Weighted clusters for the spin-1/2 Heisenberg model in a field on the rhombus-decorated tungsten carbide net, h = 1.2

Spins 1/2 sit on the infinite tungsten carbide net with every bond replaced by two paths of two bonds. Its 3D cell has 14 sites (A1, A2, B1 to B12), and B7(−1,0,0) is B7 shifted by (−1,0,0) cells. Each cell's 24 bonds are equivalent, with J = 1: A1–B1, A1–B2, A1–B3, A1–B4, A1–B5, A1–B6, A1–B7(−1,0,0), A1–B8, A1–B9(−1,0,1), A1–B10, A1–B11(0,0,1), A1–B12, A2–B1, A2–B2, A2–B3(0,0,−1), A2–B4(0,−1,−1), A2–B5(1,0,−1), A2–B6(0,−1,−1), A2–B7, A2–B8(0,−1,0), A2–B9, A2–B10(0,−1,0), A2–B11, A2–B12(1,0,0).
H = Σ J Sᵢ·Sⱼ − h Σ Sᶻᵢ counts each bond once, with h = 1.2 and ħ = 1. Bound the ground-state energy per site, e.

Bounds are rounded outwards (lower ones down, upper ones up), and the levels in the term-by-term sum down. Gaps and percentages come from the printed numbers.

Let c be the mean of ⟨S·S⟩ over the bonds and m(A), m(B) those of ⟨Sᶻ⟩ over each letter's sites. Then e = (12/7)c − (6/35)m(A) − (36/35)m(B). Let each bond take the field 0.1 |J| from an A site and 0.6 |J| from a B site. One bond splits by its total Sᶻ, with levels −0.25 ± √0.3125, −0.1, 0.6. Term by term, e ≥ −(12/7) × 0.8091 > −1.3871.

Any state bounds e from above. These repeat a unit along the given cell vectors, perhaps with commuting or disjoint gates on top, so that interval arithmetic can evaluate them on the infinite lattice.
optimized unit | repeated by | e ≤
14 unentangled spins | (1,0,0) (0,1,0) (0,0,1) | −0.8571
14 spins with 24 commuting gates exp(−iθSᶻSᶻ), one a bond, in local axes | (1,0,0) (0,1,0) (0,0,1) | −0.9220
one 14-site cluster | (1,0,0) (0,1,0) (0,0,1) | −0.8972
one 14-site cluster joined by two 4-site gates | (1,0,0) (0,1,0) (0,0,1) | −0.9134

For Anderson's cluster bound, spread one cell's total couplings, 24 for c, −2.4 for m(A) and −14.4 for m(B), over the matching terms in a cluster, to make an operator W. Averaged over its symmetry copies, ⟨W⟩ = 14e in the ground state, so e ≥ λ/14 for its lowest eigenvalue λ. The weights can be tuned, and other terms added with weights that cancel over equivalent places, since neither changes that average. These are six of 50 clusters tried with tuned weights, each the best trade-off of bound and simplicity in its size range, except V, picked as a weaker contrast:
I, a bond with three of its twelve neighbours: A1, B1, A2, B10, B7(−1,0,0)
II, a bond with five of its twelve neighbours: A1, B1, A2, B10, B7(−1,0,0), B4, B5
III, a bond with seven of its twelve neighbours: A1, B1, A2, B2, B11(0,0,1), B10, B7(−1,0,0), B4, B5
IV, a bond with ten of its twelve neighbours: A1, B1, A2, B2, B3, B11(0,0,1), B10, B7(−1,0,0), B4, B5, B6, B9(−1,0,1)
V, a square with eight of its 20 neighbours: A1, B1, A2, B2, B7, B8, B10, B12, B7(−1,0,0), B8(0,−1,0), B10(0,−1,0), B12(1,0,0)
VI, a bond with ten of its twelve neighbours and two further sites: A1, B1, A2, B2, B3, B11(0,0,1), B10, B7(−1,0,0), B4, B5, B6, B9(−1,0,1), A2(−1,0,1), A2(0,1,1)

The table has certified lower bounds on e, with the number of free weights in brackets. The gap is from a row's best bound to the best trial state's energy, relative to that energy's magnitude, 0.9220.
cluster | sites | bonds | equal weights | tuned weights | added pair terms | added three-site terms | gap | seconds
I | 5 | 4 | −1.0968 | −1.0341 (4) | −1.0334 (10) | −1.0334 (16) | 12% | 0.2
II | 7 | 6 | −1.0458 | −0.9910 (6) | −0.9908 (18) | −0.9908 (45) | 7.5% | 0.7
III | 9 | 9 | −1.0074 | −0.9643 (11) | −0.9643 (35) | −0.9643 (108) | 4.6% | 0.9
IV | 12 | 12 | −0.9790 | −0.9396 (15) | −0.9396 (75) | not run | 1.9% | 3
V | 12 | 12 | −0.9914 | −0.9703 (2) | −0.9688 (10) | −0.9687 (34) | 5.1% | 7
VI | 14 | 16 | −0.9966 | −0.9369 (18) | not run | not run | 1.6% | 14
On VI, tuned weights close 80% of the gap from −0.9966. The 9 sites of III beat the 12 of V by 0.0044.

Number the sites of IV from 1 to 12. Each row's terms share its weight evenly.
for | terms | equal weight | mean in a ground state of that W | tuned weight
c | 1–2 | 2 | −0.260 | 3.2
c | 1–4 | 2 | −0.260 | 3.2
c | 1–5 | 2 | −0.301 | 1.9
c | 1–6 | 2 | −0.301 | 1.9
c | 1–7, 1–8 | 4 | −0.301 | 3.7
c | 1–9, 1–10 | 4 | −0.301 | 3.8
c | 1–11, 1–12 | 4 | −0.301 | 3.7
c | 2–3 | 2 | −0.483 | 1.3
c | 3–4 | 2 | −0.483 | 1.3
m(A) | 1 | −1.2 | −0.404 | −1
m(A) | 3 | −1.2 | −0.280 | −1.4
m(B) | 2 | −1.44 | 0.383 | −6.9
m(B) | 4 | −1.44 | 0.383 | −6.9
m(B) | 5 | −1.44 | 0.490 | −0.1
m(B) | 6 | −1.44 | 0.490 | −0.1
m(B) | 7, 8 | −2.88 | 0.490 | −0.1
m(B) | 9, 10 | −2.88 | 0.490 | −0.2
m(B) | 11, 12 | −2.88 | 0.490 | −0.1
Equal weights let c be −0.483 on 3–4 but −0.260 on the equivalent 1–4. Tuning gives these two terms the weights 1.3 and 3.2, and both means become −0.300 in a mixture of the tuned W's lowest states. For total Sᶻ = 2, 3, 4, 5, 6, W's lowest levels are −12.6272, −12.9000, −13.1542, −13.1458, −2.4000, and no other sector goes below the least of them. With these rounded weights, interval Cholesky factorization proves W ≥ −13.1542, so e ≥ −0.9396.

The best lower bound is the table's entry for VI with tuned weights, whose certificate isn't printed. So −0.9369 ≤ e ≤ −0.9220, which is 0.0649 to 0.0798 below the unentangled state's −0.8571. Diagonalizing 14 sites with periods (1,0,0) (0,1,0) (0,0,1) gives an uncertified −0.9286.
uncertified mean | optimum of cluster VI | best trial state | difference × coefficient in e
c | −0.2985 | −0.2883 | 0.0175
m(A) | −0.4145 | −0.4374 | 0.0039
m(B) | 0.4824 | 0.4890 | −0.0068
The last column adds up to 0.0146, which differs from cluster VI's gap of 0.0149 owing to rounding.

Retuning cluster IV, without added terms, at other values of h gives these bounds, beside its uncertified means:
h | e ≥ | c | m(A) | m(B)
0.45 | −0.6738 | −0.30 | −0.40 | 0.48
0.7 | −0.7624 | −0.30 | −0.40 | 0.48
0.95 | −0.8510 | −0.30 | −0.41 | 0.48
1.45 | −1.0283 | −0.30 | −0.41 | 0.48
1.7 | −1.1169 | −0.30 | −0.41 | 0.48
2.2 | −1.2942 | −0.30 | −0.41 | 0.48
Used as a trial state at another h, the original ground state has energy e + (−(1/7)m(A) − (6/7)m(B))(h − 1.2), which can't be below that row's bound. Since e ≤ −0.9220, h = 2.2 gives (1/7)m(A) + (6/7)m(B) ≤ (−1.2942 + 0.9220)/(−1) ≤ 0.373 and h = 0.45 gives (1/7)m(A) + (6/7)m(B) ≥ (−0.6738 + 0.9220)/0.75 ≥ 0.330.